Ground state of a quantum graph with one independent loop and six Dirichlet ends

The wires are AB, AC, AD, CE, DF, DG, GH, GI, HJ, HK, JN, KL, LM, MN, CO, JO, KO, LO, MO, NO of length 1. On each, the Hamiltonian is −d²/dx². At an end marked O, ψ = 0. At the vertices A to N, ψ is continuous and its outgoing slopes add up to zero. Bound the lowest level λ₁.

Bounds are rounded outwards (lower ones down, upper ones up), and the tabulated energies are rounded up. Gaps come from the printed bounds.

The total length is 20, and cutting AB, CE, DF or GI would isolate a part from O, so rearrangement onto an interval with one free end gives λ₁ ≥ π²/1600 ≥ 0.00616.

The torsion function w solves −w″ = 1. Its vertex values, named after the vertices, obey Σ(own − neighbour's)/ℓ = Σℓ/2, summed over a vertex's wires, of lengths ℓ:

6A − 2B − 2C − 2D = 3
−2A + 2B = 1
−2A + 6C − 2E = 3
−2A + 6D − 2F − 2G = 3
−2C + 2E = 1
−2D + 2F = 1
−2D + 6G − 2H − 2I = 3
−2G + 6H − 2J − 2K = 3
−2G + 2I = 1
−2H + 6J − 2N = 3
−2H + 6K − 2L = 3
−2K + 6L − 2M = 3
−2L + 6M − 2N = 3
−2J − 2M + 6N = 3

So (A, B, C, D, E, F, G, H, I, J, K, L, M, N) = (516, 548, 322, 582, 354, 614, 520, 330, 552, 187, 187, 135, 122, 135)/64.

wire | ℓ | w, with x from the first end | maximum | ∫w | ∫w²
AB | 1 | 129/16 + x − x²/2 | 137/16 at B | 403/48 | 70.51
AC | 1 | 129/16 − 81x/32 − x²/2 | 129/16 at A | 6.630 | 44.73
AD | 1 | 129/16 + 49x/32 − x²/2 | 291/32 at D | 8.661 | 75.11
CE | 1 | 161/32 + x − x²/2 | 177/32 at E | 5.365 | 28.80
DF | 1 | 291/32 + x − x²/2 | 307/32 at F | 9.427 | 88.89
DG | 1 | 291/32 − 15x/32 − x²/2 | 291/32 at D | 8.693 | 75.64
GH | 1 | 65/8 − 79x/32 − x²/2 | 65/8 at G | 6.724 | 45.95
GI | 1 | 65/8 + x − x²/2 | 69/8 at I | 203/24 | 71.57
HJ | 1 | 165/32 − 111x/64 − x²/2 | 165/32 at H | 4.122 | 17.41
HK | 1 | 165/32 − 111x/64 − x²/2 | 165/32 at H | 4.122 | 17.41
JN | 1 | 187/64 − 5x/16 − x²/2 | 2.922 at J | 2.599 | 6.81
KL | 1 | 187/64 − 5x/16 − x²/2 | 2.922 at K | 2.599 | 6.81
LM | 1 | 135/64 + 19x/64 − x²/2 | 2.153 at x = 19/64 | 2.091 | 4.38
MN | 1 | 61/32 + 45x/64 − x²/2 | 2.153 at x = 45/64 | 2.091 | 4.38
CO | 1 | 161/32 − 145x/32 − x²/2 | 161/32 at C | 2.599 | 8.87
JO | 1 | 187/64 − 155x/64 − x²/2 | 2.922 at J | 1.544 | 3.10
KO | 1 | 187/64 − 155x/64 − x²/2 | 2.922 at K | 1.544 | 3.10
LO | 1 | 135/64 − 103x/64 − x²/2 | 2.109 at L | 1.138 | 1.67
MO | 1 | 61/32 − 45x/32 − x²/2 | 61/32 at M | 1.036 | 1.38
NO | 1 | 135/64 − 103x/64 − x²/2 | 2.109 at N | 1.138 | 1.67

For a positive function, the least value of −w″/w is a lower bound (Barta), so λ₁ ≥ 1/max w ≥ 0.1042. As a trial state, w gives λ₁ ≤ ∫w/∫w² ≈ 88.98/578.2, at most 0.1539.

Grounding one more vertex (ψ = 0 there) gives a lowest level of at most λ₂. The new torsion function peaks at 67/14 for A, 6.311 for B, 6.726 for C, 2.758 for D, 317/39 for E, 4.959 for F, 9/2 for G, 13/2 for H, 37/6 for I, 8.612 for J, 8.612 for K, 241/26 for L, 9.397 for M and 241/26 for N. With D grounded it has A = 2, B = 5/2, C = 2, E = 5/2, F = 1/2, G = 70/31, H = 78/31, I = 171/62, J = 235/124, K = 235/124, L = 207/124, M = 50/31, N = 207/124 and peaks at I, so Barta gives λ₂ ≥ 0.362.

With more digits, the energy of w is 88.979/578.17 ≈ 0.1539, and its variance is 20/578.17 − 0.1539² ≈ 0.01091. Temple's bound is 0.1539 − 0.01091/(0.362 − 0.1539), so λ₁ ≥ 0.1014, no better than Barta's 0.1042. Each further step solves −v″ = w and replaces w by v. The table gives its energy and variance, and Temple's bound both with λ₂ ≥ 0.362 and with λ₂ ≥ 0.489, which an exact count of levels proves.

step | upper | variance | lower, with 0.362 | with 0.489 | smaller gap/upper | time so far
1 | 0.1539 | 0.01091 | 0.1014 | 0.1213 | 21% | <1 ms
2 | 0.14122 | 0.000294 | 0.13988 | 0.14037 | 0.60% | 3 ms
3 | 0.1406931 | 1.31×10⁻⁵ | 0.140633 | 0.140655 | 0.027% | 5 ms
4 | 0.1406664 | 7.33×10⁻⁷ | 0.1406630 | 0.1406642 | 0.0016% | 7 ms